Anharmonic zero-point energy of singlet CF₂

In dimensionless normal coordinates q ∈ ℝ³, without rotational and Coriolis terms, model singlet CF₂ by H = Σωᵢ(pᵢ² + qᵢ²)/2 + V₃ + V₄ + 0.015Σqᵢ⁶, with pᵢ = −i∂ᵢ. In cm⁻¹, ω₁ = 1228 (C–F stretch), ω₂ = 1110 (C–F stretch) and ω₃ = 670 (bend), and

V₃ = −43q₁³ − 40q₁²q₃ − 197q₁q₂² − 15q₁q₃² − 34q₂²q₃ − 19q₃³,
V₄ = 1.3q₁⁴ + 28q₁²q₂² + 13q₁q₂²q₃ + 4.6q₂⁴ − 4.8q₂²q₃² + 0.92q₃⁴.

These are the leading terms, rounded, of a fit to B3LYP/def2-TZVPP gradients, and the sextic wall is added by hand. Bound the lowest eigenvalue E. All claims are about this model, not about experiment.

Bounds, including any figure marked "at least", are rounded outwards (lower ones down, upper ones up), and the threshold for t is rounded up. Widths and percentages come from the printed numbers.

The wall is needed. Without it, the potential along q = t(0, 2, 3) is 5235t² − 921t³ − 24.68t⁴, negative beyond t = 5.02, so a wave packet moved out there has arbitrarily low energy.

The harmonic ground state has energy 1504, plus ¾(1.3 + 4.6 + 0.92) + ¼(28 − 4.8) = 10.915 from V₄ and 0.084375 from the wall. So E ≤ 1514.999375. At second order, V₃'s mean slopes lower this by 170.5²/2456 + 65.5²/1340 = 15.04, and its three-quantum states by 3.57 (2.81 from q₁q₂²). The result, 1496.39, is no bound.

For polynomials Wᵢ(q), ‖(∂ᵢ + Wᵢ)ψ‖² ≥ 0 says that pᵢ² ≥ ∂ᵢWᵢ − Wᵢ². So E ≥ L if the potential plus Σωᵢ(∂ᵢWᵢ − Wᵢ²)/2 − L is a sum of squares. A semidefinite program finds W and Gram matrices of sizes 13 and 7, which are then made exact and checked. The slack is the distance from L to the best upper bound, 1496.80, relative to the 18.2 by which the harmonic state lies above that.

terms in Wᵢ | coefficients | L | slack | time
linear | 7 | 1104.4 | 2160% | 200 ms
linear, and qᵢ², qᵢ³ | 12 | 1336.2 | 882% | 100 ms
any quadratic (without qᵢ³) | 17 | 1478.1 | 103% | 100 ms
cubic in qᵢ and one other mode | 30 | 1492.7 | 23% | 80 ms
any cubic | 33 | 1492.9 | 21% | 100 ms

Ritz's method gives E ≤ 1500.20 with up to 2 quanta (10 states), 1496.82 with up to 4 quanta (35 states) and 1496.80 with up to 6 quanta (84 states). Up to 14 quanta change none of these digits.

The last certificate's largest terms are

W₁ ≈ 0.999q₁ − 0.094 − 0.049q₂² − 0.034q₁² − 0.02q₁q₃
W₂ ≈ q₂ − 0.12q₁q₂ − 0.017q₂q₃ + 0.004q₁²q₂ − 0.003q₂q₃²
W₃ ≈ 0.997q₃ − 0.062 − 0.028q₃² − 0.022q₂² − 0.022q₁²

To first order, −197q₁q₂² calls for 2·(−197)/3448 = −0.11 as the coefficient of q₁q₂ in W₂; the optimum has −0.12. The dual program is a relaxation: it minimizes the energy over moments of q that obey just these inequalities. The next table gives the fall in L when one Wᵢ alone is kept linear, and uncertified moments for linear W / cubic W / the best Ritz state.

mode | loss | ⟨q⟩ | ⟨q²⟩ | ⟨q⁴⟩
1 (1228) | 130 | 0.065 / 0.140 / 0.138 | 0.755 / 0.527 / 0.525 | 45.06 / 0.66 / 0.84
2 (1110) | 41 | 0 | 0.629 / 0.511 / 0.508 | 17.49 / 0.52 / 0.78
3 (670) | 34 | 0.056 / 0.100 / 0.100 | 0.804 / 0.517 / 0.517 | 40.19 / 0.79 / 0.81

Of the first row's slack, the second row (one-mode terms) removes 59%, and the fourth (those and pairs of modes) 99.0%. For this model of singlet CF₂, 1492.9 ≤ E ≤ 1496.80, a width of 0.26% of E. The harmonic value 1504 is too high by at least 7.2, and the second-order one is not excluded. With the wall raised from 0.015, the same methods give [1494.2, 1497.0] (width 2.8) at 0.045 and [1495.8, 1497.7] (width 1.9) at 0.15.

Gaps and ratios use the printed bounds unless stated. Intermediate decimals and uncertified values are each rounded from full precision. The final lower bound is the row 'any cubic', and needs its whole certificate, not just the terms printed.